The size of the ground state of the isochrone potential, from energies alone

In the continuum in three dimensions, H = −½∇² + V(r) (ħ = 1, unit mass), with V(r) = −100/(1 + √(1 + r²)). Without its wavefunction, bound the ground state's kinetic energy ⟨T⟩, ⟨r²⟩, ⟨1/r⟩, the density at the origin, and the polarizability α, defined by the second-order shift −½αF² under a potential Fz. Each gap is relative to the middle of its interval.

Bounds are rounded outwards (lower ones down, upper ones up), and the least transition energy Δ is rounded down. Gaps and other percentages come from the printed numbers.

Validated node counts give −43.315116 < E < −43.315115 for the ground state, and put the lowest p level above −39.361094. So every dipole transition costs at least Δ = 3.95402. The Thomas–Reiche–Kuhn sum Σ(Eₙ − E)|⟨n|z|0⟩|² = 0.5 then gives ⟨r²⟩ ≤ 1.5/Δ ≤ 0.37937 and ⟨T⟩ ≥ 3Δ/4 ≥ 2.9655 (Bertlmann–Martin).

For any f, the ground-state energy E(δ) of H + δf is concave in δ, with slope ⟨f⟩ at 0. So ⟨f⟩ lies between (E(δ) − E)/δ and (E − E(−δ))/δ, which need only lower bounds on E(±δ) and the upper bound on E. A numerical wavefunction was used to choose the size of δ, but any δ gives valid bounds.

For f = T, which changes the mass:
δ | E(δ) above | lower | E(−δ) above | upper | gap
0.1 | −43.0253 | 2.89 | −43.6232 | 3.09 | 6.7%
0.02 | −43.255772 | 2.967 | −43.375183 | 3.004 | 1.2%
0.004 | −43.303190 | 2.9812 | −43.327071 | 2.9890 | 0.26%

For f = r², H − δf is unbounded below, which gives no upper bound:
δ | E(δ) above | lower
1 | −42.9504 | 0.364
0.2 | −43.240018 | 0.3754
0.04 | −43.300003 | 0.37780

For f = 1/r:
δ | E(δ) above | lower | E(−δ) above | upper | gap
0.2 | −42.86485 | 2.251 | −43.77904 | 2.320 | 3.0%
0.04 | −43.223994 | 2.278 | −43.406784 | 2.292 | 0.61%
0.008 | −43.296848 | 2.2833 | −43.333406 | 2.2864 | 0.14%

For f = V′ = 100r/((1 + √(1 + r²))²√(1 + r²)):
δ | E(δ) above | lower | E(−δ) above | upper | gap
0.02 | −43.121282 | 9.691 | −43.509367 | 9.713 | 0.23%
0.004 | −43.276316 | 9.6997 | −43.353933 | 9.7045 | 0.049%
0.0008 | −43.307354 | 9.7012 | −43.322878 | 9.7038 | 0.027%

From ⟨T⟩ ≤ 2.989, Heisenberg's inequality gives ⟨r²⟩ ≥ 1.125/⟨T⟩ ≥ 0.37638, and its Coulomb version gives ⟨1/r⟩ ≤ √(⟨T⟩/0.5) ≤ 2.4450. The first is exact for a Gaussian and the second for an exponential. At the uncertified true values, ⟨T⟩ ≈ 2.9851, ⟨r²⟩ ≈ 0.37842 and ⟨1/r⟩ ≈ 2.2849, these two inequalities miss by 0.41% and 6.9%, while the sum rule misses ⟨r²⟩ by 0.25% and ⟨T⟩ by 0.66%.

Altogether 0.3778 ≤ ⟨r²⟩ ≤ 0.37937. Since α = 2Σ|⟨n|z|0⟩|²/(Eₙ − E), Cauchy–Schwarz with the sum rule gives α ≥ ⟨r²⟩²/2.25 ≥ 0.06343 (Kirkwood), and replacing each denominator by Δ gives α ≤ 2⟨r²⟩/(3Δ) ≤ 0.06397. By Schwinger's identity, |ψ(0)|² = ⟨V′⟩/(2π) is between 1.54399 and 1.54441.

The same steps for other parameters, each with its own small δ:
- V = −1/(1 + √(1 + r²)) has Δ = 0.081023 and 0.06076 ≤ ⟨T⟩ ≤ 0.0731, so 15.38 ≤ ⟨r²⟩ ≤ 18.52, which miss the uncertified 16.920 by 9.1% and 9.5%. Concavity gives ⟨r²⟩ ≥ 16.85, so 126 ≤ α ≤ 153.
- V = −4/(1 + √(1 + r²)) has Δ = 0.36042 and 0.2703 ≤ ⟨T⟩ ≤ 0.2933, so 3.835 ≤ ⟨r²⟩ ≤ 4.162, which miss the uncertified 4.0126 by 4.4% and 3.7%. Concavity gives ⟨r²⟩ ≥ 4.000, so 7.11 ≤ α ≤ 7.70.
- V = −20/(1 + √(1 + r²)) has Δ = 1.3598 and 1.019 ≤ ⟨T⟩ ≤ 1.047, so 1.074 ≤ ⟨r²⟩ ≤ 1.104, which miss the uncertified 1.0919 by 1.6% and 1.1%. Concavity gives ⟨r²⟩ ≥ 1.090, so 0.528 ≤ α ≤ 0.542.